3-state Potts model on the hyperkagome lattice, with J₁, J₂, J₂′ and J₂″

The infinite hyperkagome lattice has sites (1,−1,−1), (2,0,−1), (−1,1,−1), (1,0,0), (0,1,0), (−1,2,0), (−1,−1,1), (0,0,1), (2,2,1), (0,−1,2), (2,1,2), (1,2,2), repeated with periods (4,0,0), (0,4,0) and (0,0,4), with metric R² = x² + y² + z². Each site has one of 3 colours s, and H = Σ J δ(sᵢ, sⱼ), counting each pair once, with couplings labelled by symmetry class.

class | R² | example | pairs per site
1 | 2 | (1,0,0) to (0,1,0) | 2
2 | 6 | (2,0,−1) to (0,1,0) | 2
2′ | 6 | (1,0,0) to (−1,−1,1) | 1
2″ | 6 | (0,1,0) to (2,2,1) | 1

Bound the ground-state energy per site, E₀, for (J₁, J₂, J₂′, J₂″) = (−5, 1, 2, 1), (−3, 1, −1, −2), (20, 16, 7, −7) and (3, 1, 1, −1).

With spatial averages P = ⟨δ(sᵢ, sⱼ)⟩, the energy per site is E = 2J₁P₁ + 2J₂P₂ + J₂′P₂′ + J₂″P₂″. An inequality that holds in every state of a small cluster can be averaged over all the cluster's symmetry images. That makes it a linear constraint on these moments in any configuration, periodic or not. Below, a, b, c, … are the values on a cluster's sites, in order, and brackets give the classes of their pairs. Each step adds a constraint that the last optimum violates, and minimizes E again. The steps were picked from a wider search, with the final certificate known.

For (−5, 1, 2, 1), E = −10P₁ + 2P₂ + 2P₂′ + P₂″. Term by term, E ≥ −10 at the moments (P₁, P₂, P₂′, P₂″) = (1, 0, 0, 0).
On the triangle a (1,−1,−1), b (1,0,0), c (0,1,0) [ab, bc in class 1; ac in 2′], weights 1, −1, 1 give ⟨Σ N²⟩ = 3 − 4P₁ + 2P₂′ ≥ 1, or L₁ = 1 − 2P₁ + P₂′ ≥ 0. Here N is the total weight of the sites of one colour, and 3 integers with a given sum have the least Σ N² when as equal as possible. It was −1 at the last optimum; now linear programming gives E ≥ −8 at (1, 0, 1, 0).
On the triangle a (2,0,−1), b (1,0,0), c (0,1,0) [ab, bc in 1; ac in 2], weights 1, −1, 1 give ⟨Σ N²⟩ = 3 − 4P₁ + 2P₂ ≥ 1, or L₂ = 1 − 2P₁ + P₂ ≥ 0. It was −1; now E ≥ −6 at (1, 1, 1, 0).
On the tetrahedron a (0,1,0), b (0,0,1), c (−1,−2,0), d (−2,0,−1) [ab in 1; bc, da in 2; cd in 2″], one of a = b, b = c, c ≠ d, d = a must fail. Their failure rates obey (1 − P₁) + 2(1 − P₂) + (P₂″) ≥ 1, or L₃ = 2 − P₁ − 2P₂ + P₂″ ≥ 0. It was −1; now E ≥ −28/5 at (4/5, 3/5, 3/5, 0).
On a (0,−1,−2), b (−2,0,−1), c (−1,−2,0), d (1,0,0), e (0,1,0), with [ab] for δ(a, b), add these lines, whose means follow the arrows:
  −2[de] → −2P₁
  −[be] − 2[ad] → −3P₂
  [ab] + [ac] + [bc] → 3P₂″
  [ae] − [cd] → 0, in a further class 3, with R² = 8
Over 3⁵ states the least sum is −3, so L₄ = 3 − 2P₁ − 3P₂ + 3P₂″ ≥ 0. It was −2/5; now E ≥ −11/2 at (3/4, 1/2, 1/2, 0).
The certificate is E + 11/2 = 2L₁ + (11/4)L₂ + (1/4)L₄ + (1/4)P₂″, in which no term is negative. From above, a search of periodic cells suggests colour 1 at (2,1,−2), (1,2,−2), (2,0,−1), (3,1,−1), (−1,−2,0), (1,0,0), (0,1,0), (−1,−1,1), (0,0,1), (2,6,1), (0,−1,2), (1,3,3); colour 2 at (0,3,−2), (3,2,0), (2,2,1), (3,3,1), (2,1,2), (1,2,2), (1,−1,3), (2,0,3), (3,1,3), (1,0,4), (0,1,4), (0,0,5); otherwise colour 3, with periods (4,0,4), (0,4,4), (4,4,−4) (36-site cell). Per cell 54 of 72, 36 of 72, 18 of 36 and 0 of 36 pairs are alike, which matches the optimum, so E₀ = −11/2.
Relative to the ordering energy (a uniformly random configuration’s energy minus this one’s), −5/3 + 11/2 = 23/6, the gap went 117%, 65%, 13%, 2.6%, 0, and dropping one constraint reopens it to 39% (L₁), 65% (L₂) or 2.6% (L₄). For general couplings the multipliers are J₂′ on L₁, (2J₂ − 3J₁ − 3J₂′)/4 on L₂, (−J₁ − 2J₂ − J₂′)/4 on L₄ and (3J₁ + 6J₂ + 3J₂′ + 4J₂″)/4 on P₂″. Varying J₂′ alone, the proof holds for 5/3 ≤ J₂′ ≤ 3.

For (−3, 1, −1, −2), E = −6P₁ + 2P₂ − P₂′ − 2P₂″. With L₁ to L₄, E ≥ −7 at (1, 1, 1, 1).
The certificate is E + 7 = 2L₂ + 2(1 − P₁) + (1 − P₂′) + 2(1 − P₂″). Take colour 1 everywhere. Per cell 24 of 24, 24 of 24, 12 of 12 and 12 of 12 pairs are alike, which matches the optimum, so E₀ = −7.
Relative to the ordering energy, −7/3 + 7 = 14/3, dropping one constraint reopens the gap to 43% (L₂). As P₂ = 1 + L₂ − 2(1 − P₁), and P₂ ≤ 1 always, any configuration within ε of E₀ has 1 − ε ≤ P₂ ≤ 1.

For (20, 16, 7, −7), E = 40P₁ + 32P₂ + 7P₂′ − 7P₂″. With L₁ to L₄, E ≥ −7 at (0, 0, 0, 1).
On the tetrahedron a (1,0,0), b (0,1,0), c (−1,−1,1), d (0,0,1) [ab, ad, bd, cd in 1; bc in 2; ac in 2′], unit weights give ⟨Σ N²⟩ = 4 + 8P₁ + 2P₂ + 2P₂′ ≥ 4+1+1, or L₅ = −1 + 4P₁ + P₂ + P₂′ ≥ 0. It was −1; now E ≥ 0 at (0, 0, 1, 1).
On a (2,0,−1), b (3,1,−1), c (1,0,0), d (0,1,0), e (2,2,1), add:
  [ab] + [ac] + [cd] → 3P₁
  [ad] + [bc] + [be] → 3P₂
  −[de] → −P₂″
Over 3⁵ states the least sum is 0, so L₆ = 3P₁ + 3P₂ − P₂″ ≥ 0. It was −1; now E ≥ 19/4 at (1/4, 0, 0, 3/4).
On a (−1,1,−1), b (−3,0,0), c (1,0,0), d (0,1,0), e (−1,−1,1), add:
  [ad] + [cd] → 2P₁
  [ab] + [ac] + [de] → 3P₂
  [ce] → P₂′
  −[be] → −P₂″
Over 3⁵ states the least sum is 0, so L₇ = 2P₁ + 3P₂ + P₂′ − P₂″ ≥ 0. It was −1/4; now E ≥ 26/5 at (1/5, 0, 1/5, 3/5).
On a cluster of 9 sites, optimized weights (not listed), checked on all 3⁹ states, give L₈ = −3 + 19P₁ + 14P₂ + 4P₂′ − 4P₂″ ≥ 0. It was −4/5; now E ≥ 6 at (1/9, 0, 5/9, 1/3).
The certificate is E − 6 = 3L₅ + 3L₆ + L₈ + 6P₂. Take colour 1 where 6x + z ≡ 0, 2, 3, 5 mod 12; colour 2 for 4, 6, 7, 9; otherwise colour 3 (36-site cell). Per cell 12 of 72, 0 of 72, 12 of 36 and 12 of 36 pairs are alike, and the moments are (1/6, 0, 1/3, 1/3), so 6 ≤ E₀ ≤ 20/3. The gap, 3·(1/6) + 1/6 = 2/3, comes from L₆ = 1/6 and L₈ = 1/6. The search did not close it.
Relative to the ordering energy, 24 − 20/3 = 52/3, the gap went 79%, 38%, 11%, 8.5%, 3.8%, and dropping one constraint widens it to 8.2% (L₅), 8.2% (L₆) or 8.5% (L₈). The simpler choice of colour 1 at (0,0,1), (2,2,1), (2,1,2), (2,0,3); colour 2 at (3,3,1), (0,3,2), (3,1,3), (1,3,3); otherwise colour 3, with periods (4,0,0), (0,4,0), (0,0,4) (12-site cell) has moments (1/4, 0, 0, 0), so the certificate's nonzero terms are L₆ = 3/4 and L₈ = 7/4, and it lies 3·(3/4) + 7/4 = 4 above the lower bound.

For (3, 1, 1, −1), E = 6P₁ + 2P₂ + P₂′ − P₂″. With L₁ to L₈, E ≥ 1/3 at (0, 1/3, 2/3, 1).
The certificate is E − 1/3 = L₅ + (1/3)L₆ + P₁ + (2/3)(1 − P₂″). Take colour 1 at (0,1,−4), (2,2,−3), (0,3,−2), (2,0,−1), (3,2,0), (0,0,1), (1,2,2), (3,1,3), (1,0,4), (3,3,5), (2,1,6), (1,3,7); colour 2 at (3,2,−4), (0,0,−3), (1,2,−2), (3,1,−1), (1,0,0), (3,3,1), (2,1,2), (1,3,3), (0,1,4), (2,2,5), (0,3,6), (2,0,7); otherwise colour 3, with periods (4,0,0), (0,4,0), (0,0,12) (36-site cell). Per cell 0 of 72, 24 of 72, 24 of 36 and 36 of 36 pairs are alike, which matches the optimum, so E₀ = 1/3.
Relative to the ordering energy, 8/3 − 1/3 = 7/3, dropping one constraint reopens the gap to 14% (L₅) or 1.4% (L₆). For general couplings the multipliers are J₂′ on L₅, (2J₂ − J₂′)/3 on L₆, 2J₁ − 2J₂ − 3J₂′ on P₁ and (J₂′ − 2J₂ − 3J₂″)/3 on (1 − P₂″). Varying J₂′ alone, the proof holds for 0 ≤ J₂′ ≤ 4/3.

The searches whose results were kept took 0.5 s.